27 free fermions in a polyomino of 15 squares

· · A B · ·
C D E F · ·
· G H I · ·
J K L M N O

A to O are unit squares. Spinless fermions fill the lowest 27 levels λₙ of the continuum −∇² in their union, which has hard walls. Bound each level and the total energy. How evenly do they spread?

Bounds are rounded outwards (lower ones down, upper ones up). Gaps and percentages come from the printed bounds.

With area 15, the Li–Yau bound on the sum is 2π×27²/15 ≥ 305.3. Cutting the region into rectangles, and freeing each side that isn't entirely wall, lowers every level. A rectangle's levels are π² times the sum of (half-waves/length)² along x and y:

piece | size | hard on | levels/π²
AB | 2×1 | left, right, top | (1/2)² + (1/2)² = 1/2; 1 + (1/2)² = 5/4; too high: (1/2)² + (3/2)² = 5/2
C, J | 1×1 | left, bottom, top | (1/2)² + 1 = 5/4; too high: (3/2)² + 1 = 13/4
DEFGHIKLM | 3×3 | bottom | 0 + (1/6)² = 1/36; (1/3)² + (1/6)² = 5/36; 0 + (1/2)² = 1/4; (1/3)² + (1/2)² = 13/36; (2/3)² + (1/6)² = 17/36; 0 + (5/6)² = 25/36; (2/3)² + (1/2)² = 25/36; (1/3)² + (5/6)² = 29/36; 1 + (1/6)² = 37/36; (2/3)² + (5/6)² = 41/36; 1 + (1/2)² = 5/4; 0 + (7/6)² = 49/36; (1/3)² + (7/6)² = 53/36; 1 + (5/6)² = 61/36; (2/3)² + (7/6)² = 65/36; (4/3)² + (1/6)² = 65/36; (4/3)² + (1/2)² = 73/36; 0 + (3/2)² = 9/4; (1/3)² + (3/2)² = 85/36; 1 + (7/6)² = 85/36; (4/3)² + (5/6)² = 89/36; too high: (2/3)² + (3/2)² = 97/36
NO | 2×1 | right, bottom, top | (1/4)² + 1 = 17/16; (3/4)² + 1 = 25/16; too high: (5/4)² + 1 = 41/16

Hard partitions raise every level:

piece | size | levels/π²
AB, NO | 2×1 | (1/2)² + 1 = 5/4; 1 + 1 = 2; (3/2)² + 1 = 13/4; too high: (1/2)² + 2² = 17/4
C, J | 1×1 | 1 + 1 = 2; too high: 1 + 2² = 5
DEFGHIKLM | 3×3 | (1/3)² + (1/3)² = 2/9; (1/3)² + (2/3)² = 5/9; (2/3)² + (1/3)² = 5/9; (2/3)² + (2/3)² = 8/9; (1/3)² + 1 = 10/9; 1 + (1/3)² = 10/9; (2/3)² + 1 = 13/9; 1 + (2/3)² = 13/9; (1/3)² + (4/3)² = 17/9; (4/3)² + (1/3)² = 17/9; 1 + 1 = 2; (2/3)² + (4/3)² = 20/9; (4/3)² + (2/3)² = 20/9; 1 + (4/3)² = 25/9; (4/3)² + 1 = 25/9; (1/3)² + (5/3)² = 26/9; (5/3)² + (1/3)² = 26/9; (2/3)² + (5/3)² = 29/9; (5/3)² + (2/3)² = 29/9; too high: (4/3)² + (4/3)² = 32/9

Crouzeix–Raviart levels μₙ on triangles of diameter at most h give 1/λₙ ≤ 1/μₙ + (0.1893h)² (Liu). This proves λ₃₂ ≥ 35.1, which lets the Lehmann–Goerisch method turn 31 piecewise polynomial Ritz functions into lower bounds. Level by level, there are four lower bounds and two upper ones:

n | ≥ cut | ≥ enclosing 6×4 box | ≥ Liu | ≥ Lehmann | ≤ Ritz | ≤ partitioned
1 | 0.27 | 0.89 | 1.89 | 1.89857 | 1.89859 | 2.20
2 | 1.37 | 1.71 | 4.01 | 4.02940 | 4.02941 | 5.49
3 | 2.46 | 2.74 | 5.05 | 5.07939 | 5.07941 | 5.49
4 | 3.56 | 3.08 | 6.54 | 6.57482 | 6.57484 | 8.78
5 | 4.66 | 3.56 | 7.97 | 8.01698 | 8.01700 | 10.97
6 | 4.93 | 4.93 | 9.54 | 9.61584 | 9.61587 | 10.97
7 | 6.85 | 5.00 | 10.38 | 10.45054 | 10.45056 | 12.34
8 | 6.85 | 5.82 | 10.85 | 10.92719 | 10.92721 | 12.34
9 | 7.95 | 6.64 | 11.68 | 11.75085 | 11.75087 | 14.26
10 | 10.14 | 6.85 | 12.52 | 12.59573 | 12.59575 | 14.26
11 | 10.48 | 7.47 | 13.64 | 13.72793 | 13.72795 | 18.65
12 | 11.24 | 8.01 | 14.66 | 14.75659 | 14.75661 | 18.65
13 | 12.33 | 9.32 | 15.43 | 15.53438 | 15.53441 | 19.74
14 | 12.33 | 9.93 | 16.72 | 16.82873 | 16.82875 | 19.74
15 | 12.33 | 10.14 | 17.18 | 17.32623 | 17.32626 | 19.74
16 | 12.33 | 10.48 | 18.58 | 18.74694 | 18.74696 | 19.74
17 | 13.43 | 10.96 | 19.60 | 19.73920 | 19.73921 | 19.74
18 | 14.53 | 12.33 | 20.25 | 20.46859 | 20.46868 | 21.94
19 | 15.42 | 12.33 | 20.64 | 20.80591 | 20.80593 | 21.94
20 | 16.72 | 12.40 | 23.47 | 23.72235 | 23.72249 | 27.42
21 | 17.82 | 14.05 | 24.06 | 24.30505 | 24.30518 | 27.42
22 | 17.82 | 14.25 | 24.44 | 24.68375 | 24.68395 | 28.52
23 | 20.01 | 15.42 | 25.66 | 25.97122 | 25.97143 | 28.52
24 | 22.20 | 15.69 | 25.79 | 26.10758 | 26.10788 | 31.81
25 | 23.30 | 15.90 | 28.37 | 28.71885 | 28.71950 | 31.81
26 | 23.30 | 16.51 | 28.80 | 29.17470 | 29.17537 | 32.08
27 | 24.39 | 16.72 | 29.14 | 29.51049 | 29.51125 | 32.08

Below, bracketing sums the cut and partitioned columns, and the finer Liu row and the last row sum theirs. The other rows are separate runs. Rows with a polynomial degree use Lehmann–Goerisch and Ritz, on meshes that are plain or graded towards the re-entrant corners. Liu's totals are compared with the last upper bound.

method | size | total ≥ | total ≤ | gap/upper | time
bracketing | 5 and 5 pieces | 329 | 517 | 36% | –
Liu, h = 0.35 | 676 edges | 396.5 | – | 12% | 90 ms
Liu, h = 0.088 | 11344 edges | 446.8 | – | 0.95% | 2.4 s
degree 2 | 197 functions | no bound, as Ritz value 31 is 36.53 | 470.8 | – | 20 ms
degree 3 | 475 functions | 447.0 | 452.3 | 1.2% | 60 ms
degree 3, graded | 883 functions | 448.9 | 451.8 | 0.64% | 90 ms
degree 5, graded | 3711 functions | 451.0678 | 451.0714 | 0.00080% | 0.4 s

A uniform gas would have 1.80 particles per unit area. The trial determinant has these densities, uncertified:

   ·    · 1.60 1.63    ·    ·
1.18 1.98 2.37 2.01    ·    ·
   · 2.05 2.47 1.98    ·    ·
1.18 1.92 2.02 1.89 1.51 1.21